Free energy of the repulsive lattice gas on the bilayer honeycomb lattice

The infinite bilayer honeycomb lattice has sites A, B, C and D in each cell (x,y). The bonds are A–B, A–C, A–C(−1,0), A–C(0,−1), B–D, B–D(−1,0), B–D(0,−1), C–D and their translates, where a bare letter means cell 0. Each site holds n = 0 or 1 particles. The Boltzmann weight has a factor (1/2)^(nᵢnⱼ) for each bond and 6^nᵢ for each site. Z sums these weights on a box of N sites with free boundaries. Bound p = lim (ln Z)/N, which is −βf per site.

Bounds are rounded outwards (lower ones down, upper ones up). Gaps and percentages come from the printed numbers.

Give the states 0, 1 independent probabilities (4/9, 5/9) on every site. By Gibbs–Bogoliubov, p is at least any state's entropy plus its mean log weight, here 0.6870 + (50/81) ln(1/2) + (5/9) ln 6, so p ≥ 1.2545.

Order the sites by y, then x, then letter, and write the weight as a product of one factor W per site, which depends on that site and on a few earlier ones, its shield. Summing over the last site turns its W into a number R(shield), and so on backwards, so each site multiplies Z by between min R and max R. Moving a positive factor from some sites in one W to their translates in another leaves p unchanged, and can make R more even. Each site is numbered 0, and its shield 1, 2, … is the first k of its list, but always includes those before the semicolon, with which it interacts.
A: C(−1,0), C(0,−1); D(−1,0), D(0,−1), C(1,−1), D(1,−1), C(2,−1), D(2,−1), C(3,−1), C(−2,0)
B: A, D(−1,0), D(0,−1); D(1,−1), C(1,−1), D(2,−1), C(−1,0), C(2,−1), D(3,−1), D(−2,0)
C: A; B, C(1,−1), D(1,−1), C(−1,0), C(2,−1), D(−1,0), D(2,−1), C(3,−1), C(−2,0)
D: C, B; D(1,−1), C(1,−1), D(−1,0), D(2,−1), C(−1,0), C(2,−1), D(3,−1), D(−2,0)

With nothing moved, only the sites that interact with site 0 matter.
A: W = (1/2)^(n₀n₁ + n₀n₂) · 6^n₀, so R(00) = 1 + 6 = 7, R(01) = R(10) = 1 + 3 = 4, R(11) = 1 + 3/2 = 5/2.
B: W = (1/2)^(n₀n₁ + n₀n₂ + n₀n₃) · 6^n₀, so R(000) = 1 + 6 = 7, R(001) = R(010) = R(100) = 1 + 3 = 4, R(011) = R(101) = R(110) = 1 + 3/2 = 5/2, R(111) = 1 + 3/4 = 7/4.
C: W = (1/2)^(n₀n₁) · 6^n₀, so R(0) = 1 + 6 = 7, R(1) = 1 + 3 = 4.
D: W = (1/2)^(n₀n₁ + n₀n₂) · 6^n₀, so R(00) = 1 + 6 = 7, R(01) = R(10) = 1 + 3 = 4, R(11) = 1 + 3/2 = 5/2.
Hence 5/2 × 7/4 × 4 × 5/2 ≤ e^(4p) ≤ 7 × 7 × 7 × 7, and 0.944 ≤ p ≤ 1.946.

At k = 1, move factors from 1 of A to 0 of C; 2 of A to 0 of C; 1 of B to 0 of A; 2 of B to 0 of D; 3 of B to 0 of D; 1 of C to 0 of A; 2 of D to 0 of B and 1 of D to 0 of C.
A: W = (1/2)^(n₀n₁ + n₀n₂) · 6^n₀ · (43/29)^(n₁ + n₂) · (2/3)^n₀ · (19/28)^n₀, so R(00) = 1 + 2.714 = 3.714, R(01) = R(10) = 1.483 + 2.012 = 3.495, R(11) = 2.19857 + 1.49189 ≈ 3.690.
B: W = (1/2)^(n₀n₁ + n₀n₂ + n₀n₃) · 6^n₀ · (3/2)^(n₁ + n₂ + n₃) · (25/37)^n₀, so R(000) = 1 + 4.054 = 5.054, R(001) = R(010) = R(100) = 1.500 + 3.041 = 4.541, R(011) = R(101) = R(110) = 2.250 + 2.280 = 4.530, R(111) = 3.375 + 1.710 = 5.085.
C: W = (1/2)^(n₀n₁) · 6^n₀ · (29/43)^(2n₀) · (28/19)^n₁ · (25/37)^n₀, so R(0) = 1 + 1.844 = 2.844, R(1) = 1.4737 + 1.3587 ≈ 2.832.
D: W = (1/2)^(n₀n₁ + n₀n₂) · 6^n₀ · (2/3)^(2n₀) · (37/25)^(n₁ + n₂), so R(00) = 1 + 8/3 = 11/3, R(01) = R(10) = 37/25 + 148/75 = 259/75, R(11) = 1369/625 + 2738/1875 = 1369/375.
Hence, rounding outwards, 3.495 × 4.530 × 2.832 × 259/75 ≤ e^(4p) ≤ 3.715 × 5.086 × 2.844 × 11/3, and 1.260 ≤ p ≤ 1.321.

Next, arbitrary moved factors are optimized for each side separately, the lower one by a local search. The upper bound is then the Markov entropy decomposition, which replaces the entropy per site by that of a site given its shield. Gaps are relative to Δ = p − 1.2425, the gain over uniformly random states, which is 0.0417 at the midpoint of the best bounds.
k | shield states | p ≥ | p ≤ | gap/Δ | time
1 | 18 | 1.265 | 1.318 | 127% | 0.2 s
2 | 20 | 1.270 | 1.312 | 101% | 0.2 s
3 | 32 | 1.274 | 1.295 | 50% | 0.2 s
4 | 64 | 1.2825 | 1.2858 | 7.9% | 0.2 s
6 | 256 | 1.28394 | 1.28453 | 1.4% | 0.5 s
8 | 1,024 | 1.284203 | 1.284245 | 0.10% | 3 s
10 | 4,096 | 1.284211 | 1.284238 | 0.065% | 49 s

The Bethe approximation, 1.28357, lies 1.5% of Δ below the best lower bound. At k = 6, the upper bound is 1.946 with nothing moved, 1.3180 with one-site factors, 1.28503 with pairs, 1.28454 with triples and 1.28453 with four-site factors, as with all factors.

The local distribution that attains the k = 10 upper bound has, uncertified, ⟨nᵢnⱼ⟩ = 0.265 and ⟨nᵢ⟩ = 0.555, against 0.309 and 0.556 in the product state. With the weight 6^(nᵢ) changed to w^(nᵢ), w = 100/17 gives p ≤ 1.273272 and w = 153/25 gives p ≤ 1.295258. As p is convex in ln w, with slope ⟨nᵢ⟩, chords to p ≥ 1.284211 prove 0.5524 ≤ ⟨nᵢ⟩ ≤ 0.5579, averaged over sites.